Grand potential of free fermions on a three-dimensional net with coordination 5, 6 and 7 at T = 1

The infinite net has sites A, B and C in each cell (r₁,r₂,r₃). The bonds are A–A(0,0,1), A–B, A–B(0,−1,0), A–C, A–C(0,−1,0), B–B(0,0,1), B–C(−1,0,0), C–C(0,0,1), C–C(0,1,−1) and their translates, where a bare letter means cell 0. Spinless fermions hop with the one-particle matrix h, whose elements are −1 on every bond, with site energies 1 measured from the chemical potential. With Boltzmann's constant 1, bound W = 1/2 − T ln 2 − Ω, where Ω is the grand potential per site.

Bounds are rounded outwards (lower ones down, upper ones up), and the gaps between them come from the printed numbers. The factor by which the site weights grow is rounded up to a multiple of 1/2.

Over h's eigenvalues ε, Ω = ⟨ε⟩/2 − T⟨ln 2cosh(ε/2T)⟩. So W is the mean of g(x) = ln cosh((1/2)√x) over the spectrum of x = h². As a sum of T ln(1 + x/ν²) over Matsubara frequencies ν, g has derivatives of alternating sign. The absolute entries of h map the site weights (4, 3, 5) to (28, 22, 36), at most 15/2 times as much, so x ≤ 225/4.

Summing the squares in a row of hᵏ gives the diagonal of h²ᵏ.
At A, h²: 7×1² = 7; h⁴: 7² + 2×3² + 14×2² + 8×1² = 131; h⁶: 2×21² + 3×19² + 2×16² + 2×9² + 2×8² + 12×6² + 2×5² + 6×4² + 18×3² + 4×2² + 14×1² = 3537.
At B, h²: 6×1² = 6; h⁴: 6² + 12×2² + 10×1² = 94; h⁶: 4×16² + 2×15² + 2×7² + 7×6² + 4×5² + 4×4² + 24×3² + 4×2² + 12×1² = 2232.
At C, h²: 8×1² = 8; h⁴: 8² + 4×3² + 14×2² + 12×1² = 168; h⁶: 2×23² + 22² + 4×21² + 16² + 4×9² + 2×7² + 11×6² + 8×5² + 4×4² + 26×3² + 2×2² + 16×1² = 4902.

For k = 0, 1, …, the moments mₖ = ⟨xᵏ⟩ begin 1, 7, 131, 3557, 350209/3, 4264077, 166311197, 20322452605/3. The means of (225/4 − x)xᵏ begin 197/4, 1051/4, 15247/4, 1000139/12, 9209367/4, 294172537/4.

A Gauss, Radau or Lobatto rule replaces the spectrum by a few weighted nodes with the same moments up to order K, fixing none, one or both ends of x's range as nodes. The others are the roots of a polynomial that is orthogonal under the weight which vanishes at those ends. The rule integrates a Hermite interpolant of g, whose remainder has one sign, so rules with a node at 0 give lower bounds and the others upper bounds.
K = 1: Lobatto gives (197/225) g(0) + (28/225) g(225/4), so W ≥ 0.380.
   Gauss gives g(7), so W ≤ 0.699.
K = 2: Radau gives (82/131) g(0) + (49/131) g(131/7), so W ≥ 0.554.
   Radau gives 0.9673 g(1051/197) + 0.03270 g(225/4) ≈ 0.5382 + 0.1000, so W ≤ 0.639.
K = 3: Lobatto gives 0.5536 g(0) + 0.4339 g(14.51) + 0.01254 g(225/4) ≈ 0 + 0.535 + 0.038, so W ≥ 0.573.
   Gauss, from the roots of 41x² − 1320x + 3869, gives 0.85437 g(3.2615) + 0.14563 g(28.934) ≈ 0.3093 + 0.2914, so W ≤ 0.601.
K = 4: Radau, from the roots of 11607x² − 526781x + 3960316, gives 0.4528 g(0) + 0.47905 g(9.5112) + 0.0681197 g(35.8736) ≈ 0 + 0.42809 + 0.15695, so W ≥ 0.5850.
   Radau, from the roots of x² − 26.14517x + 62.08922, gives 0.8000938 g(2.641705) + 0.19417 g(23.503) + 0.005738 g(225/4) ≈ 0.23940 + 0.33760 + 0.01754, so W ≤ 0.5946.
K = 5: Lobatto, from the roots of x² − 38.979x + 248.27, gives 0.4151 g(0) + 0.4872 g(8.019) + 0.09491 g(30.96) + 0.002750 g(225/4) ≈ 0 + 0.3800 + 0.1986 + 0.0084, so W ≥ 0.5870.
   Gauss, from the roots of 2690049x³ − 155237535x² + 1985123972x − 3128255012, gives 0.699584 g(1.82922) + 0.26125 g(15.903) + 0.039164 g(39.976) ≈ 0.14908 + 0.34463 + 0.09673, so W ≤ 0.5905.

Gaps are relative to the last row's midpoint, W ≈ 0.589, and some odd K are skipped.
K | W ≥ | W ≤ | gap/W
6 | 0.5884 | 0.5898 | 0.24%
7 | 0.58875 | 0.58923 | 0.081%
8 | 0.58893 | 0.58913 | 0.034%
10 | 0.589005 | 0.589033 | 0.0048%
12 | 0.5890153 | 0.5890197 | 0.00075%
14 | 0.58901689 | 0.58901758 | 0.00012%
These rules and 14 exact moments took 0.4 s. The high-temperature series begins with about 0.8750 − 0.6823 + 1.235 − 3.076 ≈ −1.648, with growing terms from the second on. At K = 8, knowing only x ≤ 225/2 gives W ≤ 0.58918, and having no ceiling W ≤ 0.58923, which multiply the gap by 1.3 and 1.5.

Now reverse the hopping's sign on the C–C(0,0,1) bonds.
At A, h²: 7×1² = 7; h⁴: 7² + 12×2² + 10×1² = 107; h⁶: 19² + 2×16² + 2×15² + 2×13² + 8×6² + 2×4² + 14×3² + 8×2² + 22×1² = 2161.
At B, h²: 6×1² = 6; h⁴: 6² + 10×2² + 10×1² = 86; h⁶: 3×16² + 2×13² + 12² + 5×6² + 2×4² + 20×3² + 6×2² + 22×1² = 1688.
At C, h²: 8×1² = 8; h⁴: 8² + 10×2² + 16×1² = 120; h⁶: 22² + 2×17² + 4×13² + 12² + 3×6² + 24×3² + 6×2² + 32×1² = 2262.
The moments become 1, 7, 313/3, 2037, 136993/3, 1111477, …, first differing at m₂. With the same K for both models, it takes K = 4 to prove that this lowers Ω, by W ≥ 0.6112 against the old bound, W ≤ 0.5946.